An electron in a layer with a Coulomb-like wall potential and an electric field: Temple and Lehmann bounds

In effective atomic units, H = −½ d²/dz² − 0.5/z − 0.01z acts in the 1D continuum region 0 < z < 10, with ψ = 0 on both walls. The electric force is 0.01, towards the right wall. Enclose E, the second level.

Bounds, including intermediate ones, are rounded outwards (lower ones down, upper ones up). Gaps and percentages come from the printed numbers.

If E < ρ ≤ E₃, the third level, then (H − E)(H − ρ) ≥ 0. That gives Temple's E ≥ ⟨H⟩ − variance/(ρ − ⟨H⟩) whenever ⟨H⟩ < ρ. The term −0.01z is at least −0.1. Removing the wall at z = 10 lowers every level, to the Coulomb level n = 3, so E₃ ≥ −0.5²/(2·3²) − 0.1 ≥ −0.1139. A share 0.53 of the kinetic energy holds −0.5/z above its level n = 1, −0.125/0.53. The other 0.47 sees the empty cavity, whose third level exceeds 0.4441, so E₃ ≥ 0.47·0.4441 − 0.125/0.53 − 0.1 ≥ −0.1272. The tangent 0.5/z ≤ (1/8)/z² + 1/2 turns the empty cavity's Bessel order 1/2 into 0. That function's third positive zero exceeds 8.653, so E₃ ≥ 8.653²/200 − 1/2 − 0.1 ≥ −0.2257. For a higher floor, a polynomial with two nodes whose local energy Hψ/ψ is proved to exceed 0.21 shows that E₃ does too. Take ρ = 0.21.

Put z = 10x and write ψ = f(x). On 0 < x < 1,
  Hf = [−x f″ − (10 + 20x²)f]/(200x).
The measure is dx, and f needs f(0) = 0 and f(1) = 0. The first three basis functions are
  f₁ = x − x²,  Hf₁ = −1/25 + (1/20)x − (1/10)x² + (1/10)x³
  f₂ = x² − x³,  Hf₂ = −1/100 − (1/50)x + (1/20)x² − (1/10)x³ + (1/10)x⁴
  f₃ = x³ − x⁴,  Hf₃ = −(3/100)x + (1/100)x² + (1/20)x³ − (1/10)x⁴ + (1/10)x⁵
i, j | ⟨fᵢ, fⱼ⟩ | ⟨fᵢ, Hfⱼ⟩ | ⟨Hfᵢ, Hfⱼ⟩
1, 1 | 1/30 | −1/240 | 73/105000
1, 2 | 1/60 | −1/560 | 239/840000
2, 2 | 1/105 | −2/2625 | 17/126000
1, 3 | 1/105 | −13/14000 | 361/2520000
2, 3 | 1/168 | −47/126000 | 113/1260000
3, 3 | 1/252 | −37/252000 | 5701/69300000

The 2×2 secular equation 2800ε² + 392ε − 1 = 0 has roots −0.14250 and 0.0025062 (rounded up), so E ≤ 0.0025062. Lehmann's vector, which maximizes the Temple bound, is near
  f = 2f₁ − 5f₂ = 2x − 7x² + 5x³,
  Hf = −3/100 + (1/5)x − (9/20)x² + (7/10)x³ − ½x⁴,
with ⟨H⟩ = 0 ≈ 0.0000 and variance 0.01217. Subtracting 0.01217/0.21 ≈ 0.0580 gives E ≥ −0.0580.
The 3×3 secular equation 3000000ε³ − 285000ε² − 127600ε − 2321 = 0 has roots −0.15172, −0.019176 and 0.26591 (rounded up), so E ≤ −0.019176. Lehmann's vector is near
  f = 7f₁ − 24f₂ + 14f₃ = 7x − 31x² + 38x³ − 14x⁴,
  Hf = −1/25 + (41/100)x − (44/25)x² + (19/5)x³ − (19/5)x⁴ + (7/5)x⁵,
with ⟨H⟩ = −79/4120 ≈ −0.019175 and variance 3.425e-4. Subtracting 3.425e-4/0.2292 ≈ 0.001494 gives E ≥ −0.02067.

More polynomials close the gap, which is given relative to Δ = E₃ − E ≈ 0.230:
functions | Ritz upper | Temple with Ritz's vector | Lehmann lower | gap/Δ | seconds
2 | 0.003 | −0.065 | −0.058 | 0.27 | 0.002
3 | −0.0191 | −0.0208 | −0.0206 | 0.0065 | 0.004
4 | −0.019305 | −0.019959 | −0.019383 | 3.4e-4 | 0.004
5 | −0.019348 | −0.019545 | −0.019383 | 1.5e-4 | 0.005
7 | −0.019358161 | −0.019358249 | −0.019358195 | 1.5e-7 | 0.008
9 | −0.019358162880 | −0.019358163023 | −0.019358162928 | 2.1e-10 | 0.01

The lower bound that each floor gives, with three functions:
floor | ρ | Lehmann
free atom | −0.1139 | no bound
shared kinetic energy | −0.1272 | no bound
inverse-square tangent | −0.2257 | no bound
local energy | 0.21 | −0.02060
At ρ = 0.21, raising the lower bound from −0.0206 to −0.019358162928 closes 83% of the 3-function gap.

Local-energy bounds on the same level as the outer wall moves:
outer wall's z | lower | upper
7 | 0.13362 | 0.13363
9 | 0.01447 | 0.01448
10 | −0.01936 | −0.01935
13 | −0.07920 | −0.07919
The level crosses zero between z = 9 and 10.